Raising a lower bound a few operators at a time: 5 electrons in 5 orbitals of HOO···Cl···BeH with Cl 1.78 Å from O2 and 3.18 Å from Be

The reacting complex HOO···Cl···BeH, with Cl 1.78 Å from O2 and 3.18 Å from Be, in a straight line. Bond lengths in Å: O2–O3 1.42. We keep 5 electrons in 5 localized ROHF/6-31G orbitals of the doublet, and freeze the other 34. Filled in the mean field: 1 = σ(O2–O3), 2 = σ(Cl–O2). Half filled: 3 = sp(Be). Empty: 4 = σ*(Cl–O2), 5 = σ*(O2–O3).

Let a_p and b_p remove an up and a down electron from orbital p, and E_pq = a_p†a_q + b_p†b_q. Then H = Σ h_pq E_pq + ½ Σ (pq|rs) (E_pq E_rs − δ_qr E_ps) is defined by these rounded integrals, with h_pq = h_qp and (pq|rs) = (qp|rs) = (rs|pq). Any others are set to zero. That can drop small repulsion integrals. With that and the rounding, this H is only a model of the active space. Energies are in millihartree.
h11 = −2671, h22 = −2502, h33 = −929, h44 = −1745, h55 = −1897, h12 = −184, h13 = −5, h14 = 12, h15 = −264, h23 = −124, h24 = 324, h25 = −40, h34 = 269, h35 = −22, h45 = 12
(11|11) = 724, (11|22) = 464, (11|33) = 137, (11|44) = 397, (11|55) = 693, (22|22) = 629, (22|33) = 178, (22|44) = 533, (22|55) = 459, (33|33) = 396, (33|44) = 209, (33|55) = 136, (44|44) = 499, (44|55) = 398, (55|55) = 706
(12|12) = 23, (14|14) = 15, (15|15) = 226, (23|23) = 14, (24|24) = 168, (25|25) = 18, (34|34) = 32, (45|45) = 16
(11|12) = 35, (11|13) = −5, (11|14) = 9, (11|15) = 12, (11|23) = 51, (11|24) = −140, (11|25) = 22, (11|34) = −70, (11|35) = 10, (22|12) = 26, (22|13) = 6, (22|14) = −16, (22|15) = 130, (22|23) = 46, (22|24) = −88, (22|25) = 7, (22|34) = −87, (22|35) = 4, (22|45) = 5, (33|13) = 4, (33|14) = −6, (33|15) = 12, (33|23) = −19, (33|24) = 24, (33|34) = 51, (33|35) = −4, (33|45) = −2, (44|12) = 12, (44|13) = 4, (44|14) = −12, (44|15) = 108, (44|23) = 28, (44|24) = −40, (44|34) = −69, (44|45) = 8, (55|12) = 25, (55|13) = −6, (55|14) = 13, (55|23) = 51, (55|24) = −145, (55|25) = 15, (55|34) = −71, (55|35) = 9, (55|45) = 6
(12|13) = 4, (12|14) = −14, (12|15) = 11, (12|23) = 5, (12|24) = −17, (12|25) = 19, (12|34) = −4, (12|35) = 4, (12|45) = −15, (13|14) = −4, (13|15) = 5, (13|25) = 4, (13|45) = −3, (14|15) = −4, (14|24) = −9, (14|25) = −13, (14|35) = −3, (14|45) = 14, (15|23) = 23, (15|24) = −75, (15|25) = −3, (15|34) = −26, (15|35) = −5, (15|45) = 13, (23|24) = −43, (23|34) = −13, (23|45) = 2, (24|25) = −4, (24|34) = 24, (24|45) = −8, (25|35) = 4, (25|45) = −15, (34|35) = −2, (34|45) = −3, (35|45) = −4

E₀ is the lowest energy of this finite-basis H for 5 electrons with total spin 1/2. ⟨H⟩ is linear in the moments γ_pq = ⟨E_pq⟩ and Γ(pq|rs) = ⟨E_pq E_rs⟩ − δ_qr γ_ps, the spin-free one- and two-electron reduced density matrices (RDMs). As H is real, we can take the state to be real, with γ_pq = γ_qp and Γ(pq|rs) = Γ(rs|pq) = Γ(qp|sr). Minimizing ⟨H⟩ over all values of the moments that meet a chosen set of necessary conditions is a semidefinite program, and gives a lower bound (the variational 2-RDM method, or bootstrap).

Our operators are the excitations E_pq, the triplet excitations M_pq = √6 b_p†a_q, the singlet pairs S_pq = b_q a_p + b_p a_q, the triplet pairs T_pq = √6 a_q a_p, the hole pairs S† and T†, and c_p = √2 a_p and c†. The square roots only clear fractions. Averaging a state over all directions of its spin leaves γ and Γ unchanged, so we always do so, for trial states too. Then γ and Γ determine the averages of our operators' products. Normal ordering gives
⟨E_pq†E_rs⟩ = δ_pr γ_qs + Γ(qp|rs)
⟨M_pq†M_rs⟩ = 3δ_pr γ_qs − Γ(qp|rs) − 2Γ(qs|rp)
⟨S_pq†S_rs⟩ = Γ(pr|qs) + Γ(ps|qr)
⟨T_pq†T_rs⟩ = Γ(pr|qs) − Γ(ps|qr)
For holes, add 2δ_pq w_rs + 2δ_rs w_pq − δ_ps w_rq − δ_rq w_ps to each Γ(pq|rs), where w = δ − γ.

The N-representability conditions that we impose are:
- Sum rules, two for the number of electrons and one for the total spin: Σ γ_pp = 5, Σ_r Γ(pq|rr) = 4γ_pq and Σ Γ(pq|qp) = −4.
- Box bounds: 0 ≤ γ_pp ≤ 2, 0 ≤ Γ(pp|qq) ≤ 4, and any other γ is within ±1 and Γ within ±2.
- ⟨A†A⟩ ≥ 0 for each single operator A above.
- The square O†O has ⟨O†O⟩ ≥ 0 for every real combination O of the operators in a chosen basis, so that their moment matrix ⟨A†B⟩ is positive semidefinite. It has a block for each type of operator, and the constant 1 counts as type E. Complete blocks give the P (S, T), Q (S†, T†) and G (E, M) conditions.

This H is small enough to diagonalize, so we do that first. To make a trial state, we take the main kets of the exact lowest state, and optimize and round their amplitudes. This trial state, which we don't normalize, gives an upper bound. In its kets, pq creates the singlet pair a_p†b_q† + a_q†b_p†, pp creates a_p†b_p†, and a lone p creates a_p†.
ψ = 200|11 22 3⟩ − 28|11 44 3⟩ − 28|22 55 3⟩ − 8|11 33 4⟩ − 5|11 34 2⟩ + 5|11 44 2⟩ + 5|44 55 3⟩ − 4|12 44 3⟩ + 4|15 24 3⟩ − 3|12 45 3⟩ + 3|15 22 4⟩ + 2|11 33 2⟩ − 2|11 55 3⟩ − 2|12 55 3⟩ + 2|15 33 2⟩ − 2|22 44 3⟩ + |33 55 4⟩ + |34 55 2⟩
Its energy is U ≈ −7564.829, and its correlation energy, counted from its first ket, is 69. The orbitals hold 1.96, 1.95, 1.00, 0.05 and 0.04 electrons. By the gap we mean U minus the lower bound, and by a gain or loss a rise or fall of the lower bound. We also solve with complete blocks beforehand, and use that bound and E₀ to judge our progress and decide when to stop.

We start from an empty basis, and add 36 operators by a quick search that, after each solve, takes the candidate with the highest estimated gain per operator. That gives this basis:
Complete blocks: S
Block E: all but E11, E31, E41, E43, E52, E54 and E55
Block S†: S11†, S55†
The bound is then −7602.8.

At each step we look for single operators or small groups that would rule out the current minimizer, and shortlist them, mainly by cheap estimates that use ψ. We try each candidate by solving again, and keep the one that raises the bound most per operator. Those that we show or work through are picked afterwards: the winner, and a sample that favours large gains and violations. Choices are made before rounding, and ties or very near ties are broken arbitrarily. Gains, losses and computed bounds follow from the rounded gaps, so a very small gain or loss shows as zero. Moments, matrix entries, weights and other diagnostics are each rounded from unrounded values, so they can disagree in the last digits, or show as zero when small. Numbers are computed in floating point unless they are called proved. Proved bounds are rounded outwards, and the windows between them come from the printed numbers, as do percentages. By the minimizer we mean the optimal moments, taken near their analytic centre if they aren't unique.

In tables, O combines the new operators, and perhaps some already in the basis, so that its square has a negative average at the minimizer.

Steps 1 to 3, showing only what we keep:
step | gap | add | O | ⟨O†O⟩ | in ψ | gain
1 | 38.0 | E43 | E15 − 0.2 E43 + 0.2 E51 | −0.035 | 0.043 | 5.5
2 | 32.5 | T15†, T25† | T15† + 0.8 T25† | −0.55 | 0.064 | 8.2
3 | 24.34 | M15, M24, M42, M51 | M24 − 0.8 M15 − 0.3 M42 + 0.2 M51 | −0.51 | 0.17 | 5.77

The dual solution is a certificate: it writes ⟨H⟩ as the bound plus nonnegative terms, such as weighted squares. A term's slack is its value in ψ, so the slacks add up to the gap and show where the bound, or ψ, falls short. In a tight certificate, an operator's square can therefore have a large weight only if the operator nearly annihilates ψ. A certificate's split into squares isn't unique, so squares that we quote in different places can come from different splits. If a square averages to −v at the minimizer, forcing it up to zero should raise the bound by about kv²/2, where k is its stiffness. A new operator often gains more than that, since it allows other squares too. One extra solve gives the stiffness of every square: 1/k = gᵀ(∇²Φ)⁻¹g, where g is the gradient of that average with respect to the independent moments, and Φ = −μ Σ log det is the interior-point solver's barrier, summed over the blocks and scalar inequalities, at the central path's point with μ = gap/200.

Step 4. The gap is 18.57. We try 50 candidates, and show 12.
Slack in each block or other part of the certificate, leaving out any that rounds to zero: single operators 1.5, E 8.8, M 0.6, S 7.3, S† 0.1, T† 0.3.
(a) The minimizer has Γ(12|52) = −0.022 (0.000 in ψ; coefficient 38 in ⟨H⟩, counting every term with this moment) and Γ(12|45) = 0.042 (0.027 in ψ; coefficient −30 in ⟨H⟩). For A = E12, B = E25, C = E54 and D = E45,
⟨A†A⟩ = γ22 + Γ(12|21) = 0.037
⟨A†B⟩ = Γ(12|52) = −0.022, ⟨B†B⟩ = γ55 + Γ(25|52) = 0.017
⟨A†C⟩ = Γ(12|45) = 0.042, ⟨B†C⟩ = Γ(25|45) = 0.001, ⟨C†C⟩ = γ44 + Γ(45|54) = 0.068
⟨A†D⟩ = Γ(12|54) = 0.002, ⟨B†D⟩ = Γ(25|54) = −0.002, ⟨C†D⟩ = Γ(45|45) = 0.039, ⟨D†D⟩ = γ55 + Γ(45|54) = 0.06
So O = A + 0.8B − 0.7C + 0.4D has ⟨O†O⟩ = −0.026, against 0.036 in ψ.
Adding E54 would give the enlarged matrix the lowest eigenvalue −0.033, whose eigenvector's square has stiffness 870, which suggests a gain of 0.47. It gains 1.53.
(b) The minimizer has Γ(13|25) = −0.18 (0.01 in ψ; coefficient 8 in ⟨H⟩) and Γ(15|15) = −0.308 (−0.274 in ψ; coefficient 226 in ⟨H⟩). For A = M15, B = M51 and C = M32,
⟨A†A⟩ = 3γ55 − 2Γ(11|55) − Γ(15|51) = 0.149
⟨A†B⟩ = −3Γ(15|15) = 0.92, ⟨B†B⟩ = 3γ11 − 2Γ(11|55) − Γ(15|51) = 5.80
⟨A†C⟩ = −2Γ(13|25) − Γ(15|23) = 0.37, ⟨B†C⟩ = −2Γ(12|35) − Γ(15|32) = −0.01, ⟨C†C⟩ = 3γ22 − 2Γ(22|33) − Γ(23|32) = 2.90
So O = A − 0.16B − 0.1C has ⟨O†O⟩ = −0.042, against 0.034 in ψ.
Adding M32 would give eigenvalue −0.075 and stiffness 210, so we expect 0.59. It gains 1.48.
Gains from other candidates: E31 → 0.96; E41 → 1.39; M13 → 0.18; M14 → 0.19; M33 → 0.37; M43 → 0.15; S23† → 0.04; S33† → 0.06; S44† → 0.43; T23† and T24† → 1.24.
We keep E54, which moves an electron from σ*(Cl–O2) to σ*(O2–O3). Since E54 takes an electron from the nearly empty σ*(Cl–O2), it nearly annihilates ψ, and its square averages to only 0.048 there. The new certificate has E54 in the square of E22 + 0.82 E44 − 0.63 E54 − 0.41 E14 − 2.75 + …, with weight 35, and its cross terms with E54 supply 18 of the coefficient 28 of Γ(14|45) in ⟨H⟩.

Step 5. The gap is 17.04. We try 50 candidates, and show 8.
Terms with most slack, taking at most one from each block: the square of E24 + 0.64 E33 − 0.61 E15 − 0.82 + … with weight 195 has 2.9; the square of S34 − 0.85 S55 − 0.82 S44 − 0.5 S35 + … with weight 15 has 2.5.
(a) The minimizer has Γ(13|41) = 0.05 (0.01 in ψ; coefficient −8 in ⟨H⟩). For A = E14, B = E13, C = E41 and D = E51,
⟨A†A⟩ = γ44 + Γ(14|41) = 0.009
⟨A†B⟩ = γ34 + Γ(13|41) = −0.0051, ⟨B†B⟩ = γ33 + Γ(13|31) = 0.006
⟨A†C⟩ = Γ(14|14) = −0.133, ⟨B†C⟩ = Γ(13|14) = 0.100, ⟨C†C⟩ = γ11 + Γ(14|41) = 1.89
⟨A†D⟩ = Γ(14|15) = 0.086, ⟨B†D⟩ = Γ(13|15) = −0.080, ⟨C†D⟩ = Γ(14|51) = −0.02, ⟨D†D⟩ = γ11 + Γ(15|51) = 1.95
So O = A − 0.9B + 0.1C − 0.1D has ⟨O†O⟩ = −0.014, against 0.055 in ψ.
Adding E41 would give eigenvalue −0.019 and stiffness 2900, so we expect 0.52. It gains 1.37.
(b) The minimizer has Γ(13|25) = −0.18 (0.01 in ψ; coefficient 8 in ⟨H⟩) and Γ(15|15) = −0.307 (−0.274 in ψ; coefficient 226 in ⟨H⟩). For A = M15, B = M51 and C = M32,
⟨A†A⟩ = 3γ55 − 2Γ(11|55) − Γ(15|51) = 0.149
⟨A†B⟩ = −3Γ(15|15) = 0.92, ⟨B†B⟩ = 3γ11 − 2Γ(11|55) − Γ(15|51) = 5.81
⟨A†C⟩ = −2Γ(13|25) − Γ(15|23) = 0.37, ⟨B†C⟩ = −2Γ(12|35) − Γ(15|32) = −0.01, ⟨C†C⟩ = 3γ22 − 2Γ(22|33) − Γ(23|32) = 2.91
So O = A − 0.16B − 0.1C has ⟨O†O⟩ = −0.042, against 0.034 in ψ.
Adding M32 would give eigenvalue −0.078 and stiffness 210, so we expect 0.64. It gains 1.67.
Gains from other candidates: E52 → 0.92; S22†, S34† and S44† → 2.56; S24† → 0.10; S33† → 0.08; S44† → 0.57; T23† and T24† → 1.04.
We keep M32, which moves an electron from σ(Cl–O2) to sp(Be) and flips its spin.

Step 6. The gap is 15.37. We try 50 candidates, and show 10.
The minimizer has Γ(14|15) = 0.09 (0.00 in ψ; coefficient −8 in ⟨H⟩) and γ45 = 0.014 (0.003 in ψ; coefficient 24 in ⟨H⟩). For A = M14, B = M15 and C = M51,
⟨A†A⟩ = 3γ44 − 2Γ(11|44) − Γ(14|41) = 0.01
⟨A†B⟩ = 3γ45 − 2Γ(11|45) − Γ(14|51) = 0.014, ⟨B†B⟩ = 3γ55 − 2Γ(11|55) − Γ(15|51) = 0.15
⟨A†C⟩ = −3Γ(14|15) = −0.26, ⟨B†C⟩ = −3Γ(15|15) = 0.91, ⟨C†C⟩ = 3γ11 − 2Γ(11|55) − Γ(15|51) = 5.81
So O = A − B + 0.2C has ⟨O†O⟩ = −0.10, against 0.030 in ψ.
Adding M14 would give eigenvalue −0.052 and stiffness 330, so we expect 0.45. It gains 0.58.
Other candidates:
add | lowest eigenvector of the enlarged matrix | eigenvalue −v | eigenvector's square in ψ | k | kv²/2 | gain
E11 | 0.6 E21 + 0.4 E12 + 0.3 E11 + 0.3 E35 + … | −0.019 | 0.025 | 2000 | 0.36 | 0.86
E31 | 0.6 E14 − 0.6 E15 − 0.2 E25 − 0.1 E31 + … | −0.018 | 0.029 | 1100 | 0.18 | 0.65
E41 | 0.7 E14 − 0.5 E13 − 0.4 E15 + 0.1 E41 + … | −0.020 | 0.031 | 2800 | 0.56 | 1.46
E55 | 0.5 E21 + 0.5 E12 − 0.4 E55 + 0.3 E35 + … | −0.019 | 0.031 | 1500 | 0.27 | 0.86
M14, M31, M41 | 0.7 M14 − 0.6 M15 + 0.1 M31 + 0.1 M51 + … | −0.15 | 0.10 | 100 | 1.1 | 1.65
M25 | 0.8 M15 + 0.5 M25 + 0.2 M24 − 0.1 M51 + … | −0.018 | 0.0044 | 580 | 0.09 | 0.20
M41 | 0.8 M15 + 0.5 M24 − 0.1 M51 + 0.05 M41 + … | −0.016 | 0.013 | 1300 | 0.17 | 0.29
S22†, S44† | 0.7 S11† + 0.7 S22† + 0.1 S44† + 0.1 S55† | −0.11 | 0.016 | 180 | 1.1 | 1.35
T13† | 0.9 T15† + 0.3 T13† + 0.2 T25† | −0.0078 | 0.0070 | 2900 | 0.09 | 0.27
We keep E41, which moves an electron from σ(O2–O3) to σ*(Cl–O2).

Step 7. The gap is 13.91. We try 51 candidates, and show 11.
Slack by part: single operators 1.0, E 7.3, M 0.8, S 4.4, S† 0.1, T† 0.3.
The minimizer has Γ(15|15) = −0.303 (−0.274 in ψ; coefficient 226 in ⟨H⟩) and Γ(12|45) = 0.046 (0.027 in ψ; coefficient −30 in ⟨H⟩). For A = M15, B = M24, C = M51 and D = M43,
⟨A†A⟩ = 3γ55 − 2Γ(11|55) − Γ(15|51) = 0.1472
⟨A†B⟩ = −2Γ(12|45) − Γ(15|42) = −0.0471, ⟨B†B⟩ = 3γ44 − 2Γ(22|44) − Γ(24|42) = 0.159
⟨A†C⟩ = −3Γ(15|15) = 0.9083, ⟨B†C⟩ = −2Γ(14|25) − Γ(15|24) = −0.137, ⟨C†C⟩ = 3γ11 − 2Γ(11|55) − Γ(15|51) = 5.811
⟨A†D⟩ = −2Γ(14|35) − Γ(15|34) = −0.111, ⟨B†D⟩ = −3Γ(24|34) = 0.07, ⟨C†D⟩ = −2Γ(13|45) − Γ(15|43) = 0.00, ⟨D†D⟩ = 3γ33 − 2Γ(33|44) − Γ(34|43) = 2.92
So O = A + 0.15B − 0.15C + 0.03D has ⟨O†O⟩ = −0.0023, against 0.0056 in ψ.
Adding M43 would give eigenvalue −0.0070 and stiffness 4800, so we expect 0.12. It gains 0.23.
Other candidates:
add | eigenvector | −v | in ψ | k | kv²/2 | gain
E11 | 0.5 E21 + 0.4 E12 + 0.3 E11 + 0.3 E35 + … | −0.018 | 0.025 | 1700 | 0.28 | 0.70
E31 | 0.7 E15 − 0.5 E14 + 0.3 E25 + 0.1 E31 + … | −0.016 | 0.025 | 1600 | 0.20 | 0.60
E55 | 0.5 E21 + 0.5 E12 − 0.4 E55 + 0.4 E35 + … | −0.019 | 0.030 | 1400 | 0.25 | 0.70
M14, M31 | 0.7 M15 − 0.7 M14 − 0.2 M24 − 0.1 M51 + … | −0.075 | 0.045 | 180 | 0.51 | 0.83
M33 | M24 − 0.1 M42 + 0.08 M33 + 0.06 M32 + … | −0.018 | 0.016 | 3000 | 0.49 | 0.61
M34 | 0.9 M15 − 0.3 M24 − 0.2 M34 − 0.2 M51 + … | −0.0057 | 0.013 | 1800 | 0.03 | 0.08
S22†, S34†, S44† | 0.7 S11† + 0.7 S22† − 0.2 S34† + 0.1 S44† + … | −0.13 | 0.022 | 150 | 1.3 | 1.43
S22†, S44† | 0.7 S11† + 0.7 S22† + 0.1 S44† + 0.1 S55† | −0.10 | 0.014 | 180 | 0.90 | 1.17
S23† | 0.9 S11† + 0.3 S23† + 0.1 S55† | −0.0044 | 0.0042 | 1200 | 0.01 | 0.05
S33† | 0.8 S11† + 0.6 S33† + 0.1 S55† | −0.033 | 0.0024 | 37 | 0.02 | 0.03
We keep E11, which counts the electrons in σ(O2–O3). To see why E22 and E11 go together, note that E22|11 22 3⟩ = E11|11 22 3⟩. So this ket of ψ is annihilated by E22 − E11. Its square averages to 0.16 in ψ, against 3.9 for E22 alone. The new certificate has E11 in the square of E21 + 0.85 E25 − 0.76 E22 + 0.42 E11 + 0.95 + …, with weight 27, and its cross terms with E11 supply 19 of the coefficient 44 of Γ(11|25) in ⟨H⟩.

Step 8. The gap is 13.21. We try 48 candidates, and show 12.
(a) The minimizer has Γ(23|34) = 0.14 (0.03 in ψ; coefficient −26 in ⟨H⟩) and Γ(24|24) = −0.307 (−0.274 in ψ; coefficient 168 in ⟨H⟩). For A = M24, B = M42, C = M33 and D = M32,
⟨A†A⟩ = 3γ44 − 2Γ(22|44) − Γ(24|42) = 0.163
⟨A†B⟩ = −3Γ(24|24) = 0.920, ⟨B†B⟩ = 3γ22 − 2Γ(22|44) − Γ(24|42) = 5.80
⟨A†C⟩ = −2Γ(23|34) − Γ(24|33) = −0.283, ⟨B†C⟩ = −2Γ(23|34) − Γ(24|33) = −0.28, ⟨C†C⟩ = 3γ33 − 3Γ(33|33) = 2.98
⟨A†D⟩ = −3Γ(23|24) = −0.179, ⟨B†D⟩ = −2Γ(22|34) − Γ(23|42) = 0.10, ⟨C†D⟩ = 3γ23 − 3Γ(23|33) = −0.02, ⟨D†D⟩ = 3γ22 − 2Γ(22|33) − Γ(23|32) = 2.90
So O = A − 0.16B + 0.1C + 0.07D has ⟨O†O⟩ = −0.014, against 0.028 in ψ.
Adding M33 would give eigenvalue −0.019 and stiffness 3000, so we expect 0.54. It gains 0.68.
(b) The minimizer has Γ(11|11) = 1.936 (1.951 in ψ) and Γ(14|14) = −0.12 (−0.02 in ψ; coefficient 15 in ⟨H⟩). For A = S11†, B = S55† and C = S44†,
⟨A†A⟩ = 4 − 4γ11 + 2Γ(11|11) = 0.093
⟨A†B⟩ = 2Γ(15|15) = −0.603, ⟨B†B⟩ = 4 − 4γ55 + 2Γ(55|55) = 3.89
⟨A†C⟩ = 2Γ(14|14) = −0.24, ⟨B†C⟩ = 2Γ(45|45) = 0.07, ⟨C†C⟩ = 4 − 4γ44 + 2Γ(44|44) = 3.88
So O = A + 0.15B + 0.06C has ⟨O†O⟩ = −0.014, against 0.011 in ψ.
Adding S44† would give eigenvalue −0.013 and stiffness 2800, so we expect 0.24. It gains 0.41.
Gains from other candidates: E31 → 0.54; M22 → 0.08; M31 → 0.25; S22†, S33† and S44† → 1.12; S22† and S44† → 1.00; S33† → 0.04; S34† → 0.18; S35† → 0.28; T12† → 0.07; T23† and T24† → 0.97.
We keep M33, which flips the spin in sp(Be).

Step 9. The gap is 12.53. We try 46 candidates, and show 8.
Terms with most slack: the square of E15 − 0.87 E24 − 0.53 E33 + 0.35 E21 + … with weight 105 has 2.2; the square of S55 + 0.49 S35 − 0.43 S34 + 0.43 S44 + … with weight 23 has 1.3; the square of M24 − 0.47 M15 − 0.17 M42 + 0.1 M51 + … with weight 48 has 0.8.
(a) The minimizer has Γ(13|14) = 0.09 (0.00 in ψ; coefficient −8 in ⟨H⟩) and Γ(14|14) = −0.13 (−0.02 in ψ; coefficient 15 in ⟨H⟩). For A = E14, B = E31, C = E41 and D = E53,
⟨A†A⟩ = γ44 + Γ(14|41) = 0.0162
⟨A†B⟩ = Γ(13|14) = 0.086, ⟨B†B⟩ = γ11 + Γ(13|31) = 0.96
⟨A†C⟩ = Γ(14|14) = −0.134, ⟨B†C⟩ = Γ(13|41) = 0.03, ⟨C†C⟩ = γ11 + Γ(14|41) = 1.90
⟨A†D⟩ = Γ(14|35) = 0.051, ⟨B†D⟩ = Γ(13|53) = 0.00, ⟨C†D⟩ = Γ(14|53) = 0.00, ⟨D†D⟩ = γ33 + Γ(35|53) = 0.96
So O = A − 0.1B + 0.07C − 0.05D has ⟨O†O⟩ = −0.0040, against 0.023 in ψ.
Adding E31 would give eigenvalue −0.019 and stiffness 1300, so we expect 0.23. It gains 0.64.
(b) The minimizer has Γ(14|14) = −0.13 (−0.02 in ψ; coefficient 15 in ⟨H⟩) and Γ(12|12) = −0.016 (0.005 in ψ; coefficient 23 in ⟨H⟩). For A = S22†, B = S11† and C = S44†,
⟨A†A⟩ = 4 − 4γ22 + 2Γ(22|22) = 0.111
⟨A†B⟩ = 2Γ(12|12) = −0.032, ⟨B†B⟩ = 4 − 4γ11 + 2Γ(11|11) = 0.09
⟨A†C⟩ = 2Γ(24|24) = −0.60, ⟨B†C⟩ = 2Γ(14|14) = −0.27, ⟨C†C⟩ = 4 − 4γ44 + 2Γ(44|44) = 3.88
So O = A + 0.7B + 0.2C has ⟨O†O⟩ = −0.050, against 0.063 in ψ.
Adding S22† and S44† would give eigenvalue −0.10 and stiffness 170, so we expect 0.85. They gain 0.93, and separately they gain 0.27 and 0.47.
Gains from other candidates: M34, M44 and M55 → 1.12; M44 → 0.12; S22† and S33† → 0.37; S22†, S33† and S44† → 1.10; S23† → 0.03; S33† → 0.06.
We keep E31, which moves an electron from σ(O2–O3) to sp(Be).

Step 10. The gap is 11.89. We try 46 candidates, and show 10.
add | eigenvector | −v | in ψ | k | kv²/2 | gain
E52 | 0.7 E25 − 0.4 E15 − 0.3 E23 + 0.06 E52 + … | −0.0069 | 0.017 | 7300 | 0.17 | 0.59
M34 | 0.8 M15 − 0.6 M24 − 0.3 M34 − 0.1 M51 + … | −0.010 | 0.020 | 1100 | 0.06 | 0.22
M44, M55 | 0.7 M44 + 0.6 M55 − 0.3 M15 + 0.07 M24 + … | −0.049 | 0.010 | 340 | 0.41 | 0.61
M53 | 0.9 M24 − 0.3 M15 − 0.2 M42 − 0.025 M53 + … | −0.0018 | 0.015 | 9800 | 0.02 | 0.05
S22†, S33†, S44† | 0.7 S22† + 0.6 S11† + 0.4 S33† + 0.1 S44† + … | −0.13 | 0.012 | 74 | 0.63 | 1.02
S22†, S44† | 0.7 S11† + 0.6 S22† + 0.1 S44† + 0.1 S55† | −0.10 | 0.014 | 150 | 0.75 | 0.88
S23† | S11† + 0.3 S23† + 0.1 S55† | −0.0020 | 0.0031 | 1200 | <0.01 | 0.02
S24† | 0.7 S11† − 0.7 S24† + 0.1 S55† | −0.022 | 0.0039 | 660 | 0.16 | 0.25
S44† | S11† + 0.1 S55† + 0.07 S44† | −0.018 | 0.014 | 2300 | 0.37 | 0.55
T12† | 0.7 T12† + 0.7 T15† + 0.07 T25† | −0.010 | 0.0045 | 1500 | 0.08 | 0.18
We keep E52, which moves an electron from σ(Cl–O2) to σ*(O2–O3).

Step 11. The gap is 11.30. We try 46 candidates, and show 9.
(a) The minimizer has Γ(14|14) = −0.14 (−0.02 in ψ; coefficient 15 in ⟨H⟩) and Γ(11|11) = 1.937 (1.951 in ψ). For A = S11†, B = S55† and C = S44†,
⟨A†A⟩ = 4 − 4γ11 + 2Γ(11|11) = 0.090
⟨A†B⟩ = 2Γ(15|15) = −0.592, ⟨B†B⟩ = 4 − 4γ55 + 2Γ(55|55) = 3.90
⟨A†C⟩ = 2Γ(14|14) = −0.28, ⟨B†C⟩ = 2Γ(45|45) = 0.08, ⟨C†C⟩ = 4 − 4γ44 + 2Γ(44|44) = 3.88
So O = A + 0.15B + 0.07C has ⟨O†O⟩ = −0.018, against 0.015 in ψ.
Adding S44† would give eigenvalue −0.018 and stiffness 2400, so we expect 0.39. It gains 0.57.
(b) The minimizer has γ34 = −0.038 (−0.008 in ψ; coefficient 538 in ⟨H⟩) and γ44 = 0.060 (0.048 in ψ). For A = T24† and B = T23†,
⟨A†A⟩ = 6 − 3γ22 − 3γ44 + Γ(22|44) − Γ(24|42) = 0
⟨A†B⟩ = −3γ34 + Γ(22|34) − Γ(23|42) = 0.045, ⟨B†B⟩ = 6 − 3γ22 − 3γ33 + Γ(22|33) − Γ(23|32) = 0.11
So O = A − 0.4B has ⟨O†O⟩ = −0.018, against 0.0044 in ψ.
Adding T23† and T24† would give eigenvalue −0.022 and stiffness 1200, so we expect 0.29. They gain 0.85, and separately they gain 0.04 and 0.06.
(c) The minimizer has Γ(12|55) = 0.028 (0.006 in ψ; coefficient 50 in ⟨H⟩). For A = M15, B = M25 and C = M51,
⟨A†A⟩ = 3γ55 − 2Γ(11|55) − Γ(15|51) = 0.142
⟨A†B⟩ = −2Γ(12|55) − Γ(15|52) = −0.049, ⟨B†B⟩ = 3γ55 − 2Γ(22|55) − Γ(25|52) = 0.018
⟨A†C⟩ = −3Γ(15|15) = 0.89, ⟨B†C⟩ = −3Γ(15|25) = −0.09, ⟨C†C⟩ = 3γ11 − 2Γ(11|55) − Γ(15|51) = 5.82
So O = A + 0.9B − 0.1C has ⟨O†O⟩ = −0.035, against 0.016 in ψ.
Adding M25 would give eigenvalue −0.031 and stiffness 570, so we expect 0.27. It gains 0.56.
Gains from other candidates: S12† → 0.26; S22†, S33† and S44† → 1.10; S22† and S44† → 0.97; S23† → 0.01; S25† → 0.05; S33† → 0.00.
We keep S44†, which puts a singlet pair into σ*(Cl–O2).

Step 12. The gap is 10.73. We try 43 candidates, and show 7.
add | eigenvector | −v | in ψ | k | kv²/2 | gain
M25 | 0.7 M15 + 0.6 M25 − 0.2 M24 − 0.1 M51 + … | −0.031 | 0.0065 | 520 | 0.25 | 0.47
M44 | 0.7 M44 − 0.6 M15 − 0.3 M24 + 0.09 M51 + … | −0.023 | 0.012 | 440 | 0.12 | 0.16
S12† | 0.8 S11† + 0.6 S12† + 0.1 S55† + … | −0.017 | 0.0044 | 790 | 0.11 | 0.21
S14† | 0.9 S11† + 0.3 S14† + 0.1 S55† + 0.04 S44† | −0.0062 | 0.0077 | 2000 | 0.04 | 0.11
S22† | 0.7 S11† + 0.7 S22† + 0.1 S55† + 0.1 S44† | −0.071 | 0.010 | 170 | 0.43 | 0.40
S22†, S33† | 0.7 S22† + 0.5 S11† + 0.5 S33† + 0.1 S44† + … | −0.11 | 0.008 | 61 | 0.37 | 0.53
T12† | 0.7 T12† + 0.7 T15† + 0.05 T25† | −0.0086 | 0.0046 | 1500 | 0.06 | 0.11
We keep M25, which moves an electron from σ*(O2–O3) to σ(Cl–O2) and flips its spin. Since M25 takes an electron from the nearly empty σ*(O2–O3), it nearly annihilates ψ, and its square averages to only 0.012 there. The new certificate has M25 in the square of M15 + 0.35 M25 − 0.15 M51 − 0.15 M24 + …, with weight 31, and its cross terms with M25 supply 6.4 of the coefficient 10 of Γ(22|45) in ⟨H⟩.

Step 13. The gap is 10.26. We try 42 candidates, and show 11.
(a) The minimizer has Γ(12|12) = −0.020 (0.005 in ψ; coefficient 23 in ⟨H⟩) and Γ(25|25) = −0.10 (−0.02 in ψ; coefficient 18 in ⟨H⟩). For A = S11†, B = S22† and C = S55†,
⟨A†A⟩ = 4 − 4γ11 + 2Γ(11|11) = 0.096
⟨A†B⟩ = 2Γ(12|12) = −0.039, ⟨B†B⟩ = 4 − 4γ22 + 2Γ(22|22) = 0.11
⟨A†C⟩ = 2Γ(15|15) = −0.59, ⟨B†C⟩ = 2Γ(25|25) = −0.20, ⟨C†C⟩ = 4 − 4γ55 + 2Γ(55|55) = 3.90
So O = A + 0.5B + 0.2C has ⟨O†O⟩ = −0.036, against 0.038 in ψ.
Adding S22† would give eigenvalue −0.084 and stiffness 160, so we expect 0.56. It gains 0.45.
(b) The minimizer has γ34 = −0.038 (−0.008 in ψ; coefficient 538 in ⟨H⟩) and γ44 = 0.059 (0.048 in ψ). For A = T24† and B = T23†,
⟨A†A⟩ = 6 − 3γ22 − 3γ44 + Γ(22|44) − Γ(24|42) = 0
⟨A†B⟩ = −3γ34 + Γ(22|34) − Γ(23|42) = 0.047, ⟨B†B⟩ = 6 − 3γ22 − 3γ33 + Γ(22|33) − Γ(23|32) = 0.10
So O = A − 0.4B has ⟨O†O⟩ = −0.022, against 0.0044 in ψ.
Adding T23† and T24† would give eigenvalue −0.025 and stiffness 1100, so we expect 0.34. They gain 0.93, and separately they gain 0.08 and 0.08.
(c) The minimizer has Γ(12|14) = 0.009 (0.000 in ψ; coefficient −28 in ⟨H⟩) and Γ(11|11) = 1.941 (1.951 in ψ). For A = S24†, B = S11† and C = S55†,
⟨A†A⟩ = 2 − γ22 − γ44 + Γ(22|44) + Γ(24|42) = 0.005
⟨A†B⟩ = 2Γ(12|14) = 0.019, ⟨B†B⟩ = 4 − 4γ11 + 2Γ(11|11) = 0.096
⟨A†C⟩ = 2Γ(25|45) = −0.003, ⟨B†C⟩ = 2Γ(15|15) = −0.59, ⟨C†C⟩ = 4 − 4γ55 + 2Γ(55|55) = 3.90
So O = A − 0.9B − 0.14C has ⟨O†O⟩ = −0.023, against 0.0090 in ψ.
Adding S24† would give eigenvalue −0.014 and stiffness 560, so we expect 0.05. It gains 0.10.
Gains from other candidates: M34 → 0.31; M41 → 0.20; M43 → 0.44; S22†, S33† and S34† → 0.85; S23† → 0.03; S34† → 0.16; T14†, T23† and T24† → 1.12; T24† → 0.08.
We keep T23† and T24†.

Step 14. The gap is 9.33. We try 42 candidates, and show 10.
Slack by part: single operators 0.3, E 5.8, M 0.8, S 1.6, S† 0.2, T† 0.6.
add | eigenvector | −v | in ψ | k | kv²/2 | gain
M14 | 0.6 M15 − 0.6 M24 − 0.5 M14 − 0.1 M51 + … | −0.013 | 0.0094 | 380 | 0.03 | 0.07
M22 | 0.7 M15 + 0.5 M22 + 0.3 M25 + 0.2 M24 + … | −0.017 | 0.0093 | 390 | 0.06 | 0.12
M41 | 0.7 M24 + 0.6 M15 + 0.4 M25 + 0.04 M41 + … | −0.0090 | 0.0060 | 3000 | 0.12 | 0.22
M43 | 0.9 M15 − 0.4 M24 + 0.2 M25 + 0.07 M43 + … | −0.016 | 0.018 | 1400 | 0.18 | 0.34
M44 | 0.7 M44 − 0.7 M15 − 0.2 M24 − 0.1 M25 + … | −0.027 | 0.012 | 350 | 0.13 | 0.15
M44, M55 | 0.7 M44 + 0.6 M55 − 0.3 M15 + 0.06 M24 + … | −0.047 | 0.010 | 240 | 0.27 | 0.57
S22† | 0.7 S22† + 0.7 S11† + 0.1 S55† + 0.1 S44† | −0.11 | 0.009 | 210 | 1.3 | 1.04
S24† | 0.7 S11† − 0.7 S24† + 0.1 S55† + 0.03 S44† | −0.022 | 0.0064 | 490 | 0.12 | 0.15
T15, T25 | T15 − 0.3 T25 | −0.0089 | 0.0064 | 5600 | 0.22 | 0.34
T14† | 0.8 T24† + 0.4 T14† − 0.3 T15† − 0.3 T25† + … | −0.013 | 0.013 | 820 | 0.07 | 0.19
We keep S22†, which puts a singlet pair into σ(Cl–O2). Note that S22†|11 44 3⟩ = S44†|11 22 3⟩. These kets have amplitudes −28 and 200 in ψ, so they cancel in S22† + 0.14 S44†. Its square averages to 0.0067 in ψ, against 0.084 for S22† alone. The new certificate has S22† in the square of S11† + 0.86 S22† + 0.18 S55† + 0.16 S44†, with weight 9.2, and its cross terms with S22† supply 5.8 of the coefficient 18 of Γ(25|25) in ⟨H⟩.

Step 15. The gap is 8.29. We try 41 candidates, and show 7.
Terms with most slack: the square of E15 − 0.86 E24 − 0.58 E33 + 0.35 E23 + … with weight 173 has 1.5; the square of S34 − 0.77 S24 − 0.7 S44 − 0.53 S55 + … with weight 14 has 0.6; the square of M24 − 0.16 M42 − 0.15 M15 − 0.07 M25 + … with weight 56 has 0.43.
add | eigenvector | −v | in ψ | k | kv²/2 | gain
M11 | 0.8 M24 − 0.4 M11 + 0.3 M15 − 0.1 M42 + … | −0.0061 | 0.010 | 650 | 0.01 | 0.04
M43 | 0.9 M15 − 0.4 M24 − 0.1 M51 + 0.07 M43 + … | −0.012 | 0.011 | 1800 | 0.13 | 0.33
S13† | 0.8 S11† − 0.6 S13† + 0.1 S55† − 0.1 S22† + … | −0.0060 | 0.0087 | 430 | 0.01 | 0.02
S15† | 0.7 S22† + 0.7 S15† + 0.1 S44† + 0.03 S55† + … | −0.044 | 0.0088 | 360 | 0.35 | 0.31
S33† | 0.7 S22† + 0.7 S33† + 0.2 S11† + 0.1 S44† + … | −0.066 | 0.0069 | 58 | 0.13 | 0.12
S34† | 0.8 S22† + 0.6 S11† − 0.1 S34† + 0.1 S44† + … | −0.018 | 0.010 | 1100 | 0.18 | 0.25
T15, T25 | T15 − 0.3 T25 | −0.0084 | 0.0066 | 4500 | 0.16 | 0.27
We keep M43, which moves an electron from sp(Be) to σ*(Cl–O2) and flips its spin.

Step 16. The gap is 7.96. We try 40 candidates, and show 8.
add | eigenvector | −v | in ψ | k | kv²/2 | gain
M13 | 0.9 M15 + 0.2 M25 − 0.2 M24 + 0.2 M13 + … | −0.0022 | 0.0052 | 6000 | 0.01 | 0.06
M44 | 0.7 M44 − 0.6 M15 − 0.3 M24 + 0.08 M51 + … | −0.026 | 0.012 | 410 | 0.14 | 0.18
M55 | 0.7 M55 + 0.6 M24 + 0.3 M15 + 0.1 M25 + … | −0.017 | 0.0090 | 610 | 0.09 | 0.15
S15† | 0.7 S22† + 0.7 S15† + 0.1 S44† + 0.03 S55† + … | −0.046 | 0.0089 | 340 | 0.36 | 0.33
S23† | 0.8 S11† + 0.5 S23† − 0.3 S22† + 0.1 S55† + … | −0.011 | 0.0059 | 210 | 0.01 | 0.03
S33† | 0.7 S33† + 0.7 S22† + 0.2 S11† + 0.1 S44† + … | −0.061 | 0.0071 | 60 | 0.11 | 0.11
T15, T25 | T15 − 0.3 T25 | −0.0079 | 0.0060 | 4900 | 0.15 | 0.29
T12† | 0.7 T12† + 0.6 T15† + 0.4 T24† − 0.09 T23† + … | −0.011 | 0.0053 | 1300 | 0.08 | 0.16
We keep S15†, which puts a singlet pair into σ(O2–O3) and σ*(O2–O3).

Step 17. The gap is 7.63. We try 40 candidates, and show 6.
add | eigenvector | −v | in ψ | k | kv²/2 | gain
S13† | 0.6 S11† − 0.6 S13† + 0.4 S15† + 0.3 S22† + … | −0.0052 | 0.011 | 440 | 0.01 | 0.01
S23† | 0.8 S11† + 0.5 S23† − 0.2 S22† + 0.1 S55† + … | −0.017 | 0.0066 | 180 | 0.03 | 0.05
S24† | 0.7 S11† − 0.7 S24† + 0.1 S55† + 0.1 S22† + … | −0.048 | 0.0046 | 390 | 0.45 | 0.59
S33† | 0.7 S33† + 0.7 S22† + 0.2 S11† + 0.1 S44† + … | −0.068 | 0.0065 | 58 | 0.13 | 0.14
T15, T25 | T15 − 0.2 T25 | −0.0049 | 0.0037 | 9200 | 0.11 | 0.18
T34† | T24† − 0.2 T23† − 0.03 T15† − 0.025 T34† + … | −0.0017 | 0.0052 | 29000 | 0.04 | 0.09
We keep S24†, which puts a singlet pair into σ(Cl–O2) and σ*(Cl–O2). The new certificate has S24† in the square of S11† + 0.91 S22† + 0.84 S15† − 0.78 S24† + …, with weight 12, and its cross terms with S24† supply −34 of the coefficient −176 of Γ(22|24) in ⟨H⟩.

With 22 operators added, the bound is −7571.87 and the gap is 7.04. We stop here to keep the program small.

To judge what completing one block would gain, we can add up kv²/2 over the negative eigenvectors that it would have at the last minimizer:
block | lowest eigenvalue | Σ kv²/2 | gain
E | 0 | 0 | 0.00
M | −0.059 | 0.74 | 2.31
S† | −0.10 | 0.35 | 0.71
T | −0.013 | 0.09 | 0.32
T† | −0.010 | 0.06 | 0.23
Completing every block, which gives all of P, Q and G, would leave a gap of 4.19. Adding the T1 and T2 conditions as well, ⟨O†O + OO†⟩ ≥ 0 for every cubic O, would leave 0.839.

A cheaper search takes the candidate with the highest score per operator at each step, without trying the others. Let −v be the lowest eigenvalue that the candidate's block would have at the minimizer, and s the average in ψ of that eigenvector's square. To offset the factors √6, we divide the violations in blocks M, T and T† by 3 before comparing them. From the same start, each score picks up to 13 operators, and stops sooner if it finds no candidate that fits. These are its picks, and the gap after each:
By the violation v: S22† → 34.2; S12† → 33.1; S44† → 31.3; S25† → 30.1; E43 → 24.73; S33† → 24.60; S15† → 23.95; S34† → 22.55; S24† → 21.09; S45† → 20.55; S14† → 19.84; S35† → 19.21; S13† → 18.99.
By the relative violation v/(v + s): S12† → 35.7; S24† → 35.3; S15† → 34.5; S22† → 32.6; S44† → 29.74; S33† → 29.67; S23† → 29.34; S25† → 28.50; S45† → 27.68; E54 → 25.63; S34† → 24.23; S14† → 23.69; E43 → 19.12.
By their product v²/(v + s): S22† → 34.2; S12† and S44† → 31.3; S25† → 30.1; S15† → 29.51; S34† → 28.21; E43 → 22.63; S24† → 21.29; S33† → 21.09; S45† → 20.55; M11 and M21 → 17.18; S35† → 16.05.
By the estimate kv²/2, capped at gap × v/(v + s): T14† and T24† → 32.7; E43 → 25.51; S22† and S44† → 22.80; M15, M24, M42 and M51 → 17.95; T23† → 16.23; S15† → 15.28; M32 → 14.29; E54 → 13.16.
The search above left 11.89 after 13 operators.

The sum-of-squares certificate for the conditions that we chose, rounded to rational numbers and verified in exact arithmetic, proves E₀ ≥ −7571.87. These are some of its main squares:
weight | operator | slack
442 | E15 + 0.29 E22 + 0.25 E44 − 0.67 + … | 1.0
299 | E33 + 0.52 E24 + 0.48 E44 − 1.71 + … | 0.7
182 | E24 + 0.23 E44 + 0.2 E22 − 0.47 + … | 0.6
80 | E22 + 0.93 E44 + 0.37 E12 − 1.85 + … | 0.5
74 | M15 + 0.16 M25 − 0.15 M51 − 0.1 M24 + … | 0.3
62 | M24 − 0.15 M42 + 0.06 M32 + 0.06 M33 + … | 0.5
The sum E22 + E44 counts the electrons in σ(Cl–O2) and σ*(Cl–O2) together, and that number fluctuates much less than its parts: its variance is 0.0046 in ψ, against 0.088 for E22 alone.

With the trial state, we have proved −7571.87 ≤ E₀ ≤ −7564.82, a window of 7.05, or 10% of ψ's correlation energy. Our earlier diagonalization gave E₀ ≈ −7565.39, so the lower bound is off by 6.48 and the upper by 0.57.